A lower bound worked in full for 4-pyrone (C₅H₄O₂) with C1–O1 at 1.8 Å, (4e, 4o)

The model geometry is planar C2v, with these bond lengths in Å: C1–O1 1.22; C1–C2, C1–C5 1.46; C2–C3, C4–C5 1.34; C3–O2, C4–O2 1.34; C2–H1, C5–H4 1.08; C3–H2, C4–H3 1.08. Angles: C5–C1–C2 112°, C3–C2–C1 121°, H1–C2–C1 118°, H2–C3–C2 124°. From there C1–O1 is set to 1.8 Å, the pieces moving rigidly. H is the Coulomb Hamiltonian of 4 electrons in the 4 natural orbitals of a ¹A₁ CASSCF/6-31G solution, with 23 inner orbitals (12 a₁, 1 a₂, 2 b₁, 8 b₂) kept full.

Orbitals (C2v labels; main atomic weights):
1 (a₁): σ(C1–O1); O1 2p 54%, C1 2p 33%
2 (b₁): π(C1–O1); O1 2p 69%, C1 2p 25%
3 (b₁): π*(C1–O1); C1 2p 51%, O1 2p 30%
4 (a₁): σ*(C1–O1); O1 2p 45%, C1 2p 33%

With E_pq = Σ_σ a†_pσ a_qσ, and leaving out the constant energy of the nuclei and inner orbitals, H = Σ h_pq E_pq + ½ Σ (pq|rs)(E_pq E_rs − δ_qr E_ps). The integrals below, rounded to whole millihartrees (mEh), define this finite model, whose lower bounds say nothing about the continuum. Those not related to them by permutation symmetry are zero.
h₁₁ = −1987, h₂₂ = −1798, h₃₃ = −1443, h₄₄ = −1686, h₁₄ = 234, h₂₃ = −366
(11|11) = 559, (22|22) = 517, (33|33) = 425, (44|44) = 627, (11|22) = 478, (11|33) = 431, (11|44) = 579, (22|33) = 432, (22|44) = 507, (33|44) = 463
(12|12) = 26, (13|13) = 20, (14|14) = 209, (23|23) = 180, (24|24) = 24, (34|34) = 29
(11|14) = −45, (11|23) = 86, (12|13) = −2, (12|24) = −5, (12|34) = −24, (13|24) = −19, (13|34) = 8, (14|22) = −105, (14|23) = −158, (14|33) = −14, (14|44) = −62, (22|23) = 155, (23|33) = 50, (23|44) = 101, (24|34) = 1

Enclose its lowest singlet energy E by a trial state and a certificate short enough to check.

Energy bounds are rounded outwards (lower ones down, upper ones up), and floors on eigenvalues and the certificate's constant are rounded down. Gaps come from the printed energies.

The determinant Φ with occupations |2200⟩ has E₀ = 2h₁₁ + 2h₂₂ + (11|11) + (22|22) + 4(11|22) − 2(12|12) = −4634. These orthogonal functions have its spin:
E₃₂E₄₁Φ, with squared norm 4 and coupling to Φ −2(13|24) + 4(14|23) = −594
E₃₂²Φ/2, with coupling to Φ (23|23) = 180, lies −2h₂₂ + 2h₃₃ − (22|22) + (33|33) − 4(11|22) + 4(11|33) + 2(12|12) − 2(13|13) = 442 above it
E₄₁²Φ/2, with coupling to Φ (14|14) = 209
E₃₁²E₄₂²Φ/4, with coupling to Φ 0
On Φ and these, H − E₀ has the lower triangle [0; −594, 3798; 180, −584, 442; 209, −584, 0, 790; 0, −594, 209, 180, 1222]. The coefficients 1, 0.09, −0.26, −0.19, 0.1 give E ≤ −4634 − 159.654/1.1461 ≤ −4773.30. Full CI, which is numerically exact, gives E ≤ −4784.856, so the correlation energy E₀ − E is 150.856 mEh.

On 4 electrons, H is a sum over pairs of K = (h + h′)/3 + v, where h and h′ act on the pair's two electrons and v is their repulsion. A singlet has on average 3 singlet and 3 triplet pairs. Each costs at least K's lowest eigenvalue for its spin (the D condition). The normalized pair 11 has 2×(−1987)/3 + 559 = −765.7, and 12 has (−1987 − 1798)/3 + 478 ± 26. Here are K's blocks, as rounded lower triangles, each with a floor on its eigenvalues that was proved by exact elimination.
Singlet 11, 14, 22, 23, 33, 44: [−765.7; 46.7, −436.3; 26.0, −7.1, −681.7; −2.8, −43.0, 46.7, −468.3; 20.0, 11.3, 180.0, −101.8, −537.0; 209.0, 22.6, 24.0, 1.4, 29.0, −497.0] ≥ −883.2
Singlet 12, 13, 24, 34: [−757.7; −38.0, −692.3; −32.0, −182.0, −630.3; −177.0, 72.0, −20.0, −551.0] ≥ −880.1
Triplet 12, 13, 24, 34: [−809.7; −34.0, −732.3; 22.0, 134.0, −678.3; 139.0, −56.0, −22.0, −609.0] ≥ −892.9
Triplet 14, 23: [−854.3; −5.0, −828.3] ≥ −855.3
So E ≥ −3×883.2 − 3×892.9 = −5328.3, a gap of 360% of the correlation energy.

Holes give the Q condition. The full shell has the Fock elements F₁₁ = −1987 + 559 + 2×478 − 26 + 2×431 − 20 + 2×579 − 209 = 1293, F₂₂ = −1798 + 517 + 2×478 − 26 + 2×432 − 180 + 2×507 − 24 = 1323, F₃₃ = −1443 + 425 + 2×431 − 20 + 2×432 − 180 + 2×463 − 29 = 1405, F₄₄ = −1686 + 627 + 2×579 − 209 + 2×507 − 24 + 2×463 − 29 = 1777, F₁₄ = −114 and F₂₃ = 214, and the energy tr(h + F) = −1116. Its 4 holes have −F for h and the same repulsion, and form 3 singlet and 3 triplet pairs.
Singlet 11, 14, 22, 23, 33, 44: [−303.0; −9.9, −235.3; 26.0, −7.1, −365.0; −2.8, −43.0, 118.3, −297.3; 20.0, 11.3, 180.0, −30.2, −511.7; 209.0, −33.9, 24.0, 1.4, 29.0, −557.7] ≥ −680.0
Singlet 12, 13, 24, 34: [−368.0; 12.7, −448.3; −72.0, −182.0, −502.3; −177.0, 32.0, 30.7, −568.7] ≥ −686.2
Triplet 12, 13, 24, 34: [−420.0; 16.7, −488.3; 62.0, 134.0, −550.3; 139.0, −16.0, 28.7, −626.7] ≥ −701.2
Triplet 14, 23: [−653.3; −5.0, −657.3] ≥ −660.8
So E ≥ −1116 − 3×686.2 − 3×701.2 = −5278.2, a gap of 327%.

Subtracting squares first does better. Let γ_pq = ⟨E_pq⟩ and Γ_pq,rs = Σ_στ ⟨a†_pσ a†_qτ a_sτ a_rσ⟩ = Γ_qp,sr = Γ_rs,pq in a real state, so that ⟨H⟩ = Σ h_pq γ_pq + ½ Σ (pr|qs) Γ_pq,rs. ‖B‖² is ⟨B†B⟩ summed over any spin components, P†_pq = a†_p↑a†_q↓ + a†_q↑a†_p↓ (one term if p = q), and T†_pq creates a normalized triplet pair.
s₁ = ‖E₁₄ − 0.83E₂₃ − 0.54E₃₂ + 0.39E₄₁‖² = 0.1521γ₁₁ + 0.2916γ₂₂ + 0.6889γ₃₃ + γ₄₄ + 1.1521Γ₁₄,₄₁ + 0.9805Γ₂₃,₃₂ + 0.78Γ₁₁,₄₄ − 1.7274Γ₁₂,₄₃ − 2.0812Γ₁₃,₄₂ + 0.8964Γ₂₂,₃₃
s₂ = ‖T†₁₄‖² = 3 − 1.5γ₁₁ − 1.5γ₄₄ + 0.5Γ₁₄,₁₄ − 0.5Γ₁₄,₄₁
s₃ = ‖P†₂₂ + 0.73P†₂₃ + 0.19P†₃₃ − 0.11P†₁₄‖² = 2.1261 − 0.0121γ₁₁ − 1.5329γ₂₂ − 0.569γ₃₃ − 0.0121γ₄₄ − 1.7374γ₂₃ + 0.0121Γ₁₄,₁₄ + 0.0121Γ₁₄,₄₁ + 0.5Γ₂₂,₂₂ + 0.5329Γ₂₃,₂₃ + 0.5329Γ₂₃,₃₂ + 0.01805Γ₃₃,₃₃ − 0.22Γ₁₄,₂₂ − 0.1606Γ₁₄,₂₃ − 0.1606Γ₁₄,₃₂ − 0.0418Γ₁₄,₃₃ + 1.46Γ₂₂,₂₃ + 0.19Γ₂₂,₃₃ + 0.2774Γ₂₃,₃₃
s₄ = ‖P†₁₂ − 0.22P†₃₄‖² = 2.0968 − γ₁₁ − γ₂₂ − 0.0484γ₃₃ − 0.0484γ₄₄ + Γ₁₂,₁₂ + Γ₁₂,₂₁ + 0.0484Γ₃₄,₃₄ + 0.0484Γ₃₄,₄₃ − 0.44Γ₁₂,₃₄ − 0.44Γ₁₂,₄₃
s₅ = ‖P†₂₂ + 0.92P†₁₁ + 0.41P†₃₃ + 0.25P†₄₄‖² = 2.077 − 0.8464γ₁₁ − γ₂₂ − 0.1681γ₃₃ − 0.0625γ₄₄ + 0.4232Γ₁₁,₁₁ + 0.5Γ₂₂,₂₂ + 0.08405Γ₃₃,₃₃ + 0.03125Γ₄₄,₄₄ + 0.92Γ₁₁,₂₂ + 0.3772Γ₁₁,₃₃ + 0.23Γ₁₁,₄₄ + 0.41Γ₂₂,₃₃ + 0.25Γ₂₂,₄₄ + 0.1025Γ₃₃,₄₄
s₆ = ‖E₁₄ + 0.46E₃₃ + 0.27E₄₁ − 0.26E₃₂‖² = 0.0729γ₁₁ + 0.0676γ₂₂ + 0.2116γ₃₃ + γ₄₄ − 0.2392γ₂₃ + 1.0729Γ₁₄,₄₁ + 0.0676Γ₂₃,₃₂ + 0.2116Γ₃₃,₃₃ + 0.54Γ₁₁,₄₄ − 0.52Γ₁₂,₄₃ − 0.1404Γ₁₃,₄₂ + 1.1684Γ₁₃,₄₃ − 0.2392Γ₂₃,₃₃
s₇ = ‖E₁₄ − 0.54E₂₂ + 0.51E₁₁ + 0.32E₄₁‖² = 0.3625γ₁₁ + 0.2916γ₂₂ + γ₄₄ + 1.02γ₁₄ + 0.2601Γ₁₁,₁₁ − 0.5508Γ₁₂,₁₂ + 1.1024Γ₁₄,₄₁ + 0.2916Γ₂₂,₂₂ + 1.3464Γ₁₁,₁₄ + 0.64Γ₁₁,₄₄ − 1.4256Γ₁₂,₄₂
s₈ = ‖E₁₃ − 0.6E₂₄ − 0.11E₁₂‖² = 0.0121γ₂₂ + γ₃₃ + 0.36γ₄₄ − 0.22γ₂₃ + 0.0121Γ₁₂,₂₁ + Γ₁₃,₃₁ + 0.36Γ₂₄,₄₂ − 0.22Γ₁₂,₃₁ + 0.132Γ₁₄,₂₂ − 1.2Γ₁₄,₃₂
s₉ = ‖E₁₂ + 0.5E₂₄ + 0.41E₁₃‖² = γ₂₂ + 0.1681γ₃₃ + 0.25γ₄₄ + 0.82γ₂₃ + Γ₁₂,₂₁ + 0.1681Γ₁₃,₃₁ + 0.25Γ₂₄,₄₂ + 0.82Γ₁₂,₃₁ + Γ₁₄,₂₂ + 0.41Γ₁₄,₃₂

In ⟨H⟩ − 136s₁ − 69.1s₂ − 107s₃ − 39.1s₄ − 22s₅ − 76s₆ − 35s₇ − 30.4s₈ − 3.2s₉, these coefficients change:
constant: −3×69.1 − 2.1261×107 − 2.0968×39.1 − 2.077×22 ≥ −562.48
γ₁₁: −1987 − 0.1521×136 + 1.5×69.1 + 0.0121×107 + 39.1 + 0.8464×22 − 0.0729×76 − 0.3625×35 ≈ −1863.25
γ₂₂: −1798 − 0.2916×136 + 1.5329×107 + 39.1 + 22 − 0.0676×76 − 0.2916×35 − 0.0121×30.4 − 3.2 ≈ −1631.45
γ₃₃: −1443 − 0.6889×136 + 0.569×107 + 0.0484×39.1 + 0.1681×22 − 0.2116×76 − 30.4 − 0.1681×3.2 ≈ −1517.24
γ₄₄: −1686 − 136 + 1.5×69.1 + 0.0121×107 + 0.0484×39.1 + 0.0625×22 − 76 − 35 − 0.36×30.4 − 0.25×3.2 ≈ −1836.53
γ₁₄: 468 − 1.02×35 = 432.3
γ₂₃: −732 + 1.7374×107 + 0.2392×76 + 0.22×30.4 − 0.82×3.2 ≈ −523.86
Γ₁₁,₁₁: 279.5 − 0.4232×22 − 0.2601×35 ≈ 261.09
Γ₁₂,₁₂: 478 − 39.1 + 0.5508×35 ≈ 458.18
Γ₁₂,₂₁: 26 − 39.1 − 0.0121×30.4 − 3.2 ≈ −16.67
Γ₁₃,₃₁: 20 − 30.4 − 0.1681×3.2 ≈ −10.94
Γ₁₄,₁₄: 579 − 0.5×69.1 − 0.0121×107 ≈ 543.16
Γ₁₄,₄₁: 209 − 1.1521×136 + 0.5×69.1 − 0.0121×107 − 1.0729×76 − 1.1024×35 ≈ −34.55
Γ₂₂,₂₂: 258.5 − 0.5×107 − 0.5×22 − 0.2916×35 ≈ 183.79
Γ₂₃,₂₃: 432 − 0.5329×107 ≈ 374.98
Γ₂₃,₃₂: 180 − 0.9805×136 − 0.5329×107 − 0.0676×76 ≈ −15.51
Γ₂₄,₄₂: 24 − 0.36×30.4 − 0.25×3.2 ≈ 12.26
Γ₃₃,₃₃: 212.5 − 0.01805×107 − 0.08405×22 − 0.2116×76 ≈ 192.64
Γ₃₄,₃₄: 463 − 0.0484×39.1 ≈ 461.11
Γ₃₄,₄₃: 29 − 0.0484×39.1 ≈ 27.11
Γ₄₄,₄₄: 313.5 − 0.03125×22 ≈ 312.81
Γ₁₁,₁₄: −90 − 1.3464×35 ≈ −137.12
Γ₁₁,₂₂: 26 − 0.92×22 = 5.76
Γ₁₁,₃₃: 20 − 0.3772×22 ≈ 11.7
Γ₁₁,₄₄: 209 − 0.78×136 − 0.23×22 − 0.54×76 − 0.64×35 = 34.42
Γ₁₂,₃₁: −4 + 0.22×30.4 − 0.82×3.2 ≈ 0.06
Γ₁₂,₃₄: −38 + 0.44×39.1 ≈ −20.8
Γ₁₂,₄₂: −210 + 1.4256×35 ≈ −160.1
Γ₁₂,₄₃: −316 + 1.7274×136 + 0.44×39.1 + 0.52×76 ≈ −24.35
Γ₁₃,₄₂: −316 + 2.0812×136 + 0.1404×76 ≈ −22.29
Γ₁₃,₄₃: −28 − 1.1684×76 ≈ −116.8
Γ₁₄,₂₂: −10 + 0.22×107 − 0.132×30.4 − 3.2 ≈ 6.33
Γ₁₄,₂₃: −48 + 0.1606×107 ≈ −30.82
Γ₁₄,₃₂: −38 + 0.1606×107 + 1.2×30.4 − 0.41×3.2 ≈ 14.35
Γ₁₄,₃₃: 16 + 0.0418×107 ≈ 20.47
Γ₂₂,₂₃: 310 − 1.46×107 = 153.78
Γ₂₂,₃₃: 180 − 0.8964×136 − 0.19×107 − 0.41×22 ≈ 28.74
Γ₂₂,₄₄: 24 − 0.25×22 = 18.5
Γ₂₃,₃₃: 100 − 0.2774×107 + 0.2392×76 ≈ 88.5
Γ₃₃,₄₄: 29 − 0.1025×22 ≈ 26.75
Sharing each, unrounded, among its equal moments gives new integrals, and a new K.
Singlet 11, 14, 22, 23, 33, 44: [−719.99; 4.93, −724.66; 5.76, 4.47, −720.04; −2.83, −8.23, −14.73, −690.09; 11.70, 14.48, 28.74, −60.90, −626.21; 34.42, 14.21, 18.50, 1.41, 26.75, −598.73] ≥ −729.63
Singlet 12, 13, 24, 34: [−723.39; −1.28, −706.77; −13.00, −35.14, −636.74; −22.57, 21.65, 14.69, −629.71] ≥ −729.64
Triplet 12, 13, 24, 34: [−690.05; −1.34, −684.89; 3.00, −12.86, −661.25; 1.78, −5.65, 12.69, −683.92] ≥ −690.57
Triplet 14, 23: [−655.55; −22.58, −659.08] ≥ −679.97
So E ≥ −562.48 − 3×729.64 − 3×690.57 = −4823.11, a gap of 25%, and with the short trial state −4823.11 ≤ E ≤ −4773.30.

What each square buys, with the weights optimized afresh each time:
square | E ≥ with those up to it | E ≥ with all but it
s₁ | −5038 | −5186
s₂ | −4998 | −4892.0
s₃ | −4924.5 | −4944.3
s₄ | −4902.1 | −4872.2
s₅ | −4894.8 | −4854.5
s₆ | −4881.9 | −4880.9
s₇ | −4844.5 | −4879.1
s₈ | −4824.4 | −4844.5
s₉ | −4822.6 | −4824.4

A semidefinite program over all squares of aa, a†a† and a†a (DQG) certifies −4793.83 (a gap of 5.9%, in 0.05 s). Adding T1 and T2′, the sums of two squares of cubic operators whose three-electron terms cancel, gives −4786.99 (a gap of 1.4%, in 0.2 s).